OHe⁸⁺ at a bond length of 0.1: a two-sided bound from Temple's inequality, with a James–Coolidge function

Electrons 1 and 2 move around two fixed nuclei on the z axis: A, of charge 8, at z = −0.05, and B, of charge 2, at z = 0.05. Electron 1's distances from them are a₁ and b₁, electron 2's are a₂ and b₂, u is the distance between the electrons, and ∇ acts on the coordinates of both. E is the ground-state energy. In atomic units, without the constant Coulomb energy between A and B,
  H = −∇²/2 + V, with V = −8/a₁ − 8/a₂ − 2/b₁ − 2/b₂ + 1/u.
The task is to bound E from both sides, without a basis set. Proved bounds are rounded outwards at each step, starting from unrounded values, and the window comes from the printed bounds.

Use the prolate spheroidal coordinates λ₁ = (a₁ + b₁)/0.1 and μ₁ = (a₁ − b₁)/0.1, let p₁ = λ₁² − μ₁², and likewise for electron 2, so that V = 1/u − 200λ₁/p₁ − 200λ₂/p₂ + 120μ₁/p₁ + 120μ₂/p₂. The ground state is unique and positive, so it is a function of λ₁, μ₁, λ₂, μ₂ and u that is symmetric in 1 and 2. With Δ = ∇²,
  |∇λ₁|² = 400(λ₁² − 1)/p₁, |∇μ₁|² = 400(1 − μ₁²)/p₁, |∇u|² = 2, Δλ₁ = 800λ₁/p₁, Δμ₁ = −800μ₁/p₁, Δu = 4/u,
  ∇λ₁·∇u = (λ₁(p₁ − λ₂² − μ₂² + 400u²) + 2λ₂μ₁μ₂)/(2up₁),
  ∇μ₁·∇u = −(μ₁(−p₁ − λ₂² − μ₂² + 400u²) + 2λ₁λ₂μ₂)/(2up₁),
and likewise with 1 and 2 exchanged. The other products of gradients are 0.

Let E₁ be the next level among states of this form. On these states (H − E)(H − E₁) ≥ 0, as no level lies between. For a trial state with mean ⟨H⟩ < E₁ and variance σ² = ⟨H²⟩ − ⟨H⟩², that gives
  ⟨H⟩ − σ²/(E₁ − ⟨H⟩) ≤ E ≤ ⟨H⟩ (Temple's inequality).
E₁ may be replaced by a proved lower bound that is still above ⟨H⟩, but not by a variational estimate, which is too high. So first bound E₁ from below.

Leaving out the repulsion can only lower each level, and leaves sums of two orbital energies. The two orbitals have opposite angular momenta about the axis, and a larger angular momentum costs more. The lowest such state of this form is 1σ², and every other is at least as high as 1σ2σ or 1π².

To bound the orbital energies from below, let T = (k² − ∇²)/2 for one electron, and let −U be its attraction to the nuclei. By the Birman–Schwinger principle, it has as many levels below −k²/2 as kT⁻¹U has eigenvalues above k. For one nucleus of charge Z, that operator's eigenvalues are Z/n, and its eigenfunctions are the Sturmians of shell n, which are hydrogen-like orbitals that all have the exponent k. Keep the shells n ≤ N on each nucleus, and raise its other eigenvalues to Z/(N + 1). The result is the constant 10/(N + 1) plus an operator of finite rank, whose eigenvalues come from the Sturmians' overlaps, such as (1 + kR) exp(−kR) for two 1s Sturmians a distance R apart. Solving for k, separately for each parity in x and y, gives these lower bounds:
  orbital | N = 1 | N = 2 | N = 3
  1σ | −46.29 | −45.92 | −45.83
  2σ | −13.26 | −12.81 | −12.78
  1π | −12.51 | −12.41 | −12.39
Those for N = 3 were verified in interval arithmetic. They give −58.61 for 1σ2σ and −24.78 for 1π², which proves E₁ ≥ −58.61.

Now take ψ = P exp(−S), with P a polynomial and S = α(λ₁ + λ₂) + β(μ₁ + μ₂). Then
  Hψ = (WP + ∇S·∇P − ΔP/2) exp(−S), with W = V + ΔS/2 − |∇S|²/2.
If every term of P has a factor 1 + u/2 or u², the pole 1/u cancels. The variance is the mean square of Hψ/ψ − ⟨H⟩, the deviation of the local energy. The tables of regions show where that is large, but do not steer the search. Each round screens the unused terms in a fixed list of 46, with rough integrals and exponents. It shortlists the three that look best and, at random, up to three that look poorer, optimizes these more accurately, and keeps whichever gives the least σ². From round 4 on, it also keeps the runner-up, not counting near-ties, if that cuts σ² by a further 12% or so. For each state that is kept, P is optimized again after S is rounded. These rounds are only computed, and the last state is then treated rigorously.

Start with S = 0.467(λ₁ + λ₂) + 0.315(μ₁ + μ₂) and P = 1 + u/2.
Then ⟨H⟩ ≈ −85.85 and σ² ≈ 18. Temple's correction is about 18/27 ≈ 0.67.

Round 1. Of five regions, which may overlap, these have the largest shares of the variance:
  region | probability | share of σ² | mean deviation there
  u < 0.2 | 39% | 61% | −1
  an electron within 0.05 of a nucleus | 16% | 64% | −1
  μ₁μ₂ > 0.4 | 13% | 24% | −3
With the parameters that minimize σ² for each shortlisted term:
  term | its coefficient | ⟨H⟩ | σ²
  (1 + u/2)(λ₁μ₁² + λ₂μ₂²) | 0.014 | −85.85 | 8.02
  (1 + u/2)(λ₁μ₂² + λ₂μ₁²) | 0.0042 | −85.86 | 7.93
  (1 + u/2)(λ₁μ₂ + λ₂μ₁) | no gain (meaning under about 1%)
  (1 + u/2)(μ₁² + μ₂²) | 0.021 | −85.86 | 4.65
  (1 + u/2)(λ₁²λ₂ + λ₁λ₂²) | no gain
  u²(μ₁³ + μ₂³) | no gain
Keep (1 + u/2)(μ₁² + μ₂²). Rounded, S = 0.463(λ₁ + λ₂) + 0.304(μ₁ + μ₂) and P = (1 + u/2)(1 + 0.02(μ₁² + μ₂²)).
Then ⟨H⟩ ≈ −85.86 and σ² ≈ 4.7. Temple's correction is about 4.7/27 ≈ 0.17.

Round 2. Of five regions, which may overlap, these have the largest shares of the variance:
  region | probability | share of σ² | mean deviation there
  u < 0.2 | 38% | 55% | −1.4
  an electron within 0.05 of a nucleus | 15% | 25% | 0.1
  μ₁μ₂ > 0.4 | 13% | 22% | −1.7
With the parameters that minimize σ² for each shortlisted term:
  term | its coefficient | ⟨H⟩ | σ²
  (1 + u/2)(μ₁³ + μ₂³) | 0.0022 | −85.86 | 4.49
  u²(λ₁ + λ₂) | −0.032 | −85.88 | 3.03
  u³ | −0.65 | −85.88 | 3.05
  (1 + u/2)(λ₁μ₁ + λ₂μ₂) | no gain
  (1 + u/2)(λ₁λ₂μ₁ + λ₁λ₂μ₂) | −0.00039 | −85.86 | 4.57
  u² | −0.53 | −85.89 | 1.26
Keep u². Rounded, S = 0.458(λ₁ + λ₂) + 0.303(μ₁ + μ₂) and P = (1 + u/2)(1 + 0.022(μ₁² + μ₂²)) − 0.5u².
Then ⟨H⟩ ≈ −85.89 and σ² ≈ 1.3. Temple's correction is about 1.3/27 ≈ 0.048.

Round 3. Of five regions, which may overlap, these have the largest shares of the variance:
  region | probability | share of σ² | mean deviation there
  u < 0.2 | 39% | 57% | −0.3
  an electron within 0.05 of a nucleus | 16% | 38% | −0.3
  μ₁μ₂ > 0.4 | 14% | 21% | −0.2
With the parameters that minimize σ² for each shortlisted term:
  term | its coefficient | ⟨H⟩ | σ²
  u³ | 0.53 | −85.893 | 0.936
  u⁴ | 0.42 | −85.893 | 1.04
  u³(λ₁ + λ₂) | 0.020 | −85.892 | 1.06
  u³(λ₁μ₂ + λ₂μ₁) | no gain
Keep u³. Rounded, S = 0.458(λ₁ + λ₂) + 0.304(μ₁ + μ₂) and P = (1 + u/2)(1 + 0.022(μ₁² + μ₂²)) − 0.8u² + 0.5u³.
Then ⟨H⟩ ≈ −85.893 and σ² ≈ 0.96. Temple's correction is about 0.96/27 ≈ 0.036.

Round 4. Of five regions, which may overlap, these have the largest shares of the variance:
  region | probability | share of σ² | mean deviation there
  u < 0.2 | 40% | 55% | 0.2
  an electron within 0.05 of a nucleus | 16% | 45% | within ±0.05
  μ₁μ₂ > 0.4 | 14% | 21% | 0.2
With the parameters that minimize σ² for each shortlisted term:
  term | its coefficient | ⟨H⟩ | σ²
  (1 + u/2)(λ₁μ₁² + λ₂μ₂²) | no gain
  λ₁λ₂(1 + u/2) | −0.00064 | −85.894 | 0.839
  (1 + u/2)(λ₁²λ₂ + λ₁λ₂²) | −0.000054 | −85.894 | 0.802
One more, within 2% of the best, is left out of the table.
Keep (1 + u/2)(λ₁²λ₂ + λ₁λ₂²). Rounded, S = 0.456(λ₁ + λ₂) + 0.303(μ₁ + μ₂) and P = (1 + u/2)(1 + 0.022(μ₁² + μ₂²) − 0.00005(λ₁²λ₂ + λ₁λ₂²)) − 0.9u² + 0.7u³.
Then ⟨H⟩ ≈ −85.894 and σ² ≈ 0.83. Temple's correction is about 0.83/27 ≈ 0.031.

Round 5. Of five regions, which may overlap, these have the largest shares of the variance:
  region | probability | share of σ² | mean deviation there
  u < 0.2 | 40% | 55% | 0.2
  an electron within 0.05 of a nucleus | 16% | 45% | −0.1
  μ₁μ₂ > 0.4 | 14% | 21% | 0.2
With the parameters that minimize σ² for each shortlisted term:
  term | its coefficient | ⟨H⟩ | σ²
  u²(λ₁ + λ₂) | 0.033 | −85.895 | 0.716
  (1 + u/2)(μ₁³ + μ₂³) | 0.0020 | −85.894 | 0.670
  u²(λ₁² + λ₂²) | no gain
  u²(μ₁³ + μ₂³) | 0.020 | −85.894 | 0.732
  u²(λ₁μ₁² + λ₂μ₂²) | no gain
The table's best two together give σ² ≈ 0.586.
Keep (1 + u/2)(μ₁³ + μ₂³) and u²(λ₁ + λ₂). Rounded, S = 0.455(λ₁ + λ₂) + 0.306(μ₁ + μ₂) and P = (1 + u/2)(1 + 0.023(μ₁² + μ₂²) − 0.0001(λ₁²λ₂ + λ₁λ₂²) + 0.002(μ₁³ + μ₂³)) − 0.95u² + 0.25u³ + 0.034u²(λ₁ + λ₂).
Then ⟨H⟩ ≈ −85.894 and σ² ≈ 0.60. Temple's correction is about 0.60/27 ≈ 0.022.

Round 6. With the parameters that minimize σ² for each shortlisted term:
  term | its coefficient | ⟨H⟩ | σ²
  u²(λ₁μ₂ + λ₂μ₁) | no gain
  u²(μ₁³ + μ₂³) | 0.0071 | −85.895 | 0.580
  (1 + u/2)(λ₁μ₁ + λ₂μ₂) | 0.0018 | −85.896 | 0.531
  u²(μ₁² + μ₂²) | −0.020 | −85.895 | 0.553
  μ₁μ₂u³ | no gain
One more, within 2% of the best, is left out of the table.
Keep (1 + u/2)(λ₁μ₁ + λ₂μ₂). Rounded, S = 0.455(λ₁ + λ₂) + 0.306(μ₁ + μ₂) and P = (1 + u/2)(1 + 0.023(μ₁² + μ₂²) − 0.0001(λ₁²λ₂ + λ₁λ₂²) + 0.002(μ₁³ + μ₂³) + 0.002(λ₁μ₁ + λ₂μ₂)) − 0.95u² + 0.2u³ + 0.034u²(λ₁ + λ₂).
Then ⟨H⟩ ≈ −85.895 and σ² ≈ 0.55. Temple's correction is about 0.55/27 ≈ 0.020.

Round 7. Of five regions, which may overlap, these have the largest shares of the variance:
  region | probability | share of σ² | mean deviation there
  u < 0.2 | 39% | 51% | 0.1
  an electron within 0.05 of a nucleus | 16% | 42% | within ±0.05
  μ₁μ₂ > 0.4 | 14% | 26% | 0.1
With the parameters that minimize σ² for each shortlisted term:
  term | its coefficient | ⟨H⟩ | σ²
  u²(μ₁²μ₂ + μ₁μ₂²) | no gain
  μ₁μ₂u² | −0.026 | −85.896 | 0.519
  u³(λ₁ + λ₂) | −0.027 | −85.896 | 0.496
  u²(μ₁² + μ₂²) | −0.020 | −85.896 | 0.499
  u⁴ | −0.61 | −85.896 | 0.481
Keep u⁴. Rounded, S = 0.455(λ₁ + λ₂) + 0.306(μ₁ + μ₂) and P = (1 + u/2)(1 + 0.023(μ₁² + μ₂²) − 0.0001(λ₁²λ₂ + λ₁λ₂²) + 0.002(μ₁³ + μ₂³) + 0.002(λ₁μ₁ + λ₂μ₂)) − 1.1u² + 0.8u³ + 0.04u²(λ₁ + λ₂) − 0.62u⁴.
Then ⟨H⟩ ≈ −85.895 and σ² ≈ 0.50. Temple's correction is about 0.50/27 ≈ 0.019.

Round 8. With the parameters that minimize σ² for each shortlisted term:
  term | its coefficient | ⟨H⟩ | σ²
  u³(λ₁μ₂ + λ₂μ₁) | no gain
  u²(μ₁² + μ₂²) | −0.020 | −85.896 | 0.450
  (1 + u/2)(μ₁ + μ₂) | 0.019 | −85.896 | 0.473
  (1 + u/2)(λ₁²μ₁ + λ₂²μ₂) | no gain
Two more, within 2% of the best, are left out of the table.
Keep u²(μ₁² + μ₂²). Rounded, S = 0.455(λ₁ + λ₂) + 0.307(μ₁ + μ₂) and P = (1 + u/2)(1 + 0.024(μ₁² + μ₂²) − 0.000097(λ₁²λ₂ + λ₁λ₂²) + 0.0024(μ₁³ + μ₂³) + 0.002(λ₁μ₁ + λ₂μ₂)) − 1.1u² + 0.84u³ + 0.034u²(λ₁ + λ₂) − 0.6u⁴ − 0.02u²(μ₁² + μ₂²).
Then ⟨H⟩ ≈ −85.896 and σ² ≈ 0.46. Temple's correction is about 0.46/27 ≈ 0.017.

Round 9. Of five regions, which may overlap, these have the largest shares of the variance:
  region | probability | share of σ² | mean deviation there
  u < 0.2 | 39% | 54% | 0.1
  an electron within 0.05 of a nucleus | 16% | 41% | within ±0.05
  μ₁μ₂ > 0.4 | 14% | 27% | 0.2
With the parameters that minimize σ² for each shortlisted term:
  term | its coefficient | ⟨H⟩ | σ²
  (1 + u/2)(λ₁λ₂μ₁ + λ₁λ₂μ₂) | −0.00027 | −85.896 | 0.419
  λ₁λ₂u² | 0.0030 | −85.896 | 0.428
  (1 + u/2)(λ₁μ₂ + λ₂μ₁) | −0.00040 | −85.896 | 0.433
  u²(λ₁² + λ₂²) | no gain
Keep (1 + u/2)(λ₁λ₂μ₁ + λ₁λ₂μ₂). Rounded, S = 0.455(λ₁ + λ₂) + 0.307(μ₁ + μ₂) and P = (1 + u/2)(1 + 0.024(μ₁² + μ₂²) − 0.0001(λ₁²λ₂ + λ₁λ₂²) + 0.0024(μ₁³ + μ₂³) + 0.003(λ₁μ₁ + λ₂μ₂) − 0.0003(λ₁λ₂μ₁ + λ₁λ₂μ₂)) − 1.07u² + 0.8u³ + 0.035u²(λ₁ + λ₂) − 0.6u⁴ − 0.02u²(μ₁² + μ₂²).
Then ⟨H⟩ ≈ −85.896 and σ² ≈ 0.43. Temple's correction is about 0.43/27 ≈ 0.016.

Round 10. With the parameters that minimize σ² for each shortlisted term:
  term | its coefficient | ⟨H⟩ | σ²
  μ₁μ₂u² | −0.028 | −85.896 | 0.404
  λ₁λ₂u² | 0.0032 | −85.896 | 0.395
  μ₁μ₂(1 + u/2) | −0.0013 | −85.896 | 0.410
  u²(λ₁μ₂ + λ₂μ₁) | no gain
Keep λ₁λ₂u². Rounded, S = 0.455(λ₁ + λ₂) + 0.307(μ₁ + μ₂) and P = (1 + u/2)(1 + 0.024(μ₁² + μ₂²) − 0.00012(λ₁²λ₂ + λ₁λ₂²) + 0.0024(μ₁³ + μ₂³) + 0.003(λ₁μ₁ + λ₂μ₂) − 0.0003(λ₁λ₂μ₁ + λ₁λ₂μ₂)) − 1.05u² + 1.07u³ + 0.02u²(λ₁ + λ₂) − 0.8u⁴ − 0.02u²(μ₁² + μ₂²) + 0.003λ₁λ₂u².
Then ⟨H⟩ ≈ −85.896 and σ² ≈ 0.41. Temple's correction is about 0.41/27 ≈ 0.015.

Round 11. Of five regions, which may overlap, these have the largest shares of the variance:
  region | probability | share of σ² | mean deviation there
  u < 0.2 | 39% | 55% | 0.1
  an electron within 0.05 of a nucleus | 16% | 44% | within ±0.05
  μ₁μ₂ > 0.4 | 14% | 28% | 0.1
With the parameters that minimize σ² for each shortlisted term:
  term | its coefficient | ⟨H⟩ | σ²
  (1 + u/2)(λ₁² + λ₂²) | no gain
  μ₁μ₂u² | −0.029 | −85.896 | 0.380
  μ₁μ₂(1 + u/2) | −0.0014 | −85.896 | 0.385
  u³(μ₁²μ₂ + μ₁μ₂²) | no gain
  (1 + u/2)(λ₁³ + λ₂³) | 0.000026 | −85.896 | 0.370
Keep (1 + u/2)(λ₁³ + λ₂³). Rounded, S = 0.454(λ₁ + λ₂) + 0.307(μ₁ + μ₂) and P = (1 + u/2)(1 + 0.024(μ₁² + μ₂²) − 0.00014(λ₁²λ₂ + λ₁λ₂²) + 0.0024(μ₁³ + μ₂³) + 0.003(λ₁μ₁ + λ₂μ₂) − 0.0003(λ₁λ₂μ₁ + λ₁λ₂μ₂) + 0.000027(λ₁³ + λ₂³)) − 1.05u² + 1.4u³ + 0.00005u²(λ₁ + λ₂) − u⁴ − 0.02u²(μ₁² + μ₂²) + 0.0058λ₁λ₂u².
Then ⟨H⟩ ≈ −85.896 and σ² ≈ 0.38. Temple's correction is about 0.38/27 ≈ 0.014.
One more round still finds a gain, but only 11 rounds were planned, so stop here.

For the last state kept, Neumann's expansion of 1/u reduces the integrals to one dimension, where they were enclosed in interval arithmetic. One term of (Hψ)² has a factor 1/u², which that expansion can't treat. It is the square of a vector's component along the line between the electrons, and where they are close it was bounded by the whole vector's square, which adds a little to the variance. The result is ⟨H⟩ ≈ −85.89600 and σ² ≤ 0.386. Temple's correction is at most 0.386/27.2 ≤ 0.0142, which proves −85.9103 ≤ E ≤ −85.8960, a window of 0.014.